Delsarte–Yudin bounds for 7 axes on ℝP² with the flat-topped repulsion exp(−(r/0.8)⁴)

N = 7 undirected axes in ℝ³ act as classical particles. Two at an angle θ have the distance r = sin θ. The energy E sums exp(−(r/0.8)⁴) over all 21 pairs, and E₀ is its minimum. Particles may coincide.

Bounds are rounded outwards (lower ones down, upper ones up). Gaps and the slack on the trial come from the printed bounds, and shares of the slack are rounded so that they add up.

Write exp(−(r/0.8)⁴) as f(t), with t = cos²θ. The zonal polynomials of ℝP² are P₁ = (3t − 1)/2, P₂ = (35t² − 30t + 3)/8, P₃ = (231t³ − 315t² + 105t − 5)/16, P₄ = (6435t⁴ − 12012t³ + 6930t² − 1260t + 35)/128, P₅ = (46189t⁵ − 109395t⁴ + 90090t³ − 30030t² + 3465t − 63)/256, … By the addition theorem, each structure factor S_k = 1 + (2/7) Σ_pairs P_k(t) is a sum of squares. For h = Σ c_k P_k,
E = 24.5 c₀ − 3.5 h(1) + Σ_pairs (f − h) + 3.5 Σ_(k≥1) c_k S_k,
so E₀ ≥ 24.5 c₀ − 3.5 h(1) if h ≤ f and c₁, c₂, … ≥ 0. Numerically f = 0.385 + 0.682 P₁ + 0.0504 P₂ − 0.101 P₃ − 0.0227 P₄ + 0.00480 P₅ + 0.00193 P₆ + … The negative P₃ term rules out h = f.

Linear programs find h, and interval arithmetic proves h ≤ f. The dual optimum (uncertified) gives a particle w partners at each contact point t, and its first negative S_k shows the least degree worth trying next.
degree | t (w) with w ≥ 0.01 | f(t) | lower bound | next S_k ≤ −0.002 (k ≤ 30) | seconds
1 | 0.222 (6) | 0.228 | 4.795 | S₂ = −0.45 | 0.05
2 | 0.2 (5.8), 1 (0.17) | 0.21, 1 | 4.862 | – | 0.04

The best of 300 descents puts the particles on 6 sites, to within r = 0.02: 1 site holding 2 and 5 sites holding 1. Pairs of sites lie at t = 0.156 (×5), 0.174 (×5), 0.278 (×5). Its S_k start 0.064, 0.32, 3.0, 0.16, 1.3, 2.0. Its verified energy gives 4.862 ≤ E₀ ≤ 5.100. Random positions average 8.078, so the correlation energy (the amount that the upper bound saves) is 2.978. Relative to the correlation energy, the gap is 10% at degree 1 and 8.0% at 2.

A short certificate is exactly
h = 0.3412 + 0.61 P₁ + 0.048 P₂,
with h ≤ f proved on 8 subintervals. It has h(1) = 0.9992 against f(1) = 1, so E₀ ≥ 4.862. Its slack on the trial is 0.238. From unrounded values, the S_k supply 79.7% of that, including S₁ (57.3%) and S₂ (22.4%). The table shares out the rest, assigning the trial's pairs to the nearest local minimum of f − h.
t | P₁, P₂ | f | h | pairs | share of slack
0.2 | −0.2, −0.2 | 0.2096 | 0.2096 | 20 | 20.0%
1 | 1, 1 | 1.0000 | 0.9992 | 1 | 0.3%

The same h gives E₀ ≥ 0.1706N² − 0.4996N for every N.
N | lower | trial's sites × occupancy | upper
5 | 1.767 | 5×1 | 1.945
6 | 3.144000 | 6×1 | 3.144171
7 | 4.862 | 1×2 + 5×1 | 5.100
8 | 6.921 | 2×2 + 4×1 | 7.272
9 | 9.322 | 3×2 + 3×1 | 9.678

Must particles come close? If all pairs have r ≥ r₀, h ≤ f is only needed there, and degree 30 gives E ≥ 4.994 for r₀ = 0.4, E ≥ 5.047 for r₀ = 0.5 and E ≥ 5.101 for r₀ = 0.6. The last exceeds the upper bound, so every ground state has a pair with r < 0.6.